A separable force with a repulsive part

(a) An s wave u(r), with u(0) = 0, has the energy ∫u′² − g(∫Au)² + h(∫Bu)², where A = e^(−r), B = e^(−2r), g = 12 and h = 6. Enclose its lowest energy E₀.
(b) As in (a), with g = 20.
(c) As in (a), with g = 36.

Bounds are rounded outwards (lower ones down, upper ones up), and the test's values are rounded towards 1. Gaps and percentages come from the rounded numbers as printed.

(a) Dropping both positive terms, E₀ ≥ −g∫A² = −12(1/2) = −6. To keep the kinetic energy, let [·, ·] be the form of the inverse of κ² − d²/dr², so that [e^(−ar), e^(−br)] = 1/((a + b)(a + κ)(b + κ)). By Cauchy–Schwarz, E₀ ≥ −κ² exactly when g([A, A] − [A, B]²/(1/h + [B, B])) ≤ 1.

Without the repulsion, κ = 3/2 passes, as g[A, A] = 12(2/25) = 24/25 ≤ 1. So E₀ ≥ −9/4.

At κ = 4/3, [A, A] = 9/98, [A, B] = 3/70 and [B, B] = 9/400. The test gives 12(9/98 − (3/70)²/(227/1200)) ≤ 0.986, so E₀ ≥ −16/9.

At κ = 5/4, [A, A] = 8/81, [A, B] = 16/351 and [B, B] = 4/169. The test gives 12(8/81 − (16/351)²/(193/1014)) ≥ 1.054, so E₀ < −25/16.

So −1.778 ≤ E₀ ≤ −1.562, a gap of 12% of the binding energy. Numerically (uncertified) E₀ ≈ −1.7294. On the same scale the lower bounds −6.000, −2.250 and −1.778 miss it by 247%, 30% and 2.8%, and the upper by 9.7%.

(b) Dropping both positive terms, E₀ ≥ −g∫A² = −20(1/2) = −10.

Without the repulsion, κ = 7/3 passes, as g[A, A] = 20(9/200) = 9/10 ≤ 1. So E₀ ≥ −49/9.

At κ = 11/5, [A, A] = 25/512, [A, B] = 25/1008 and [B, B] = 25/1764. The test gives 20(25/512 − (25/1008)²/(319/1764)) ≤ 0.909, so E₀ ≥ −121/25.

At κ = 2, [A, A] = 1/18, [A, B] = 1/36 and [B, B] = 1/64. The test gives 20(1/18 − (1/36)²/(35/192)) ≥ 1.026, so E₀ < −4.

So −4.84 ≤ E₀ ≤ −4.00, a gap of 20% of the binding energy. Numerically (uncertified) E₀ ≈ −4.169. On the same scale the lower bounds −10.00, −5.45 and −4.84 miss it by 140%, 31% and 16%, and the upper by 4.1%.

(c) Dropping both positive terms, E₀ ≥ −g∫A² = −36(1/2) = −18.

Without the repulsion, κ = 7/2 passes, as g[A, A] = 36(2/81) = 8/9 ≤ 1. So E₀ ≥ −49/4.

At κ = 10/3, [A, A] = 9/338, [A, B] = 3/208 and [B, B] = 9/1024. The test gives 36(9/338 − (3/208)²/(539/3072)) ≤ 0.916, so E₀ ≥ −100/9.

At κ = 3, [A, A] = 1/32, [A, B] = 1/60 and [B, B] = 1/100. The test gives 36(1/32 − (1/60)²/(53/300)) ≥ 1.068, so E₀ < −9.

So −11.12 ≤ E₀ ≤ −9.00, a gap of 22% of the binding energy. Numerically (uncertified) E₀ ≈ −9.860. On the same scale the lower bounds −18.00, −12.25 and −11.12 miss it by 83%, 24% and 13%, and the upper by 8.7%.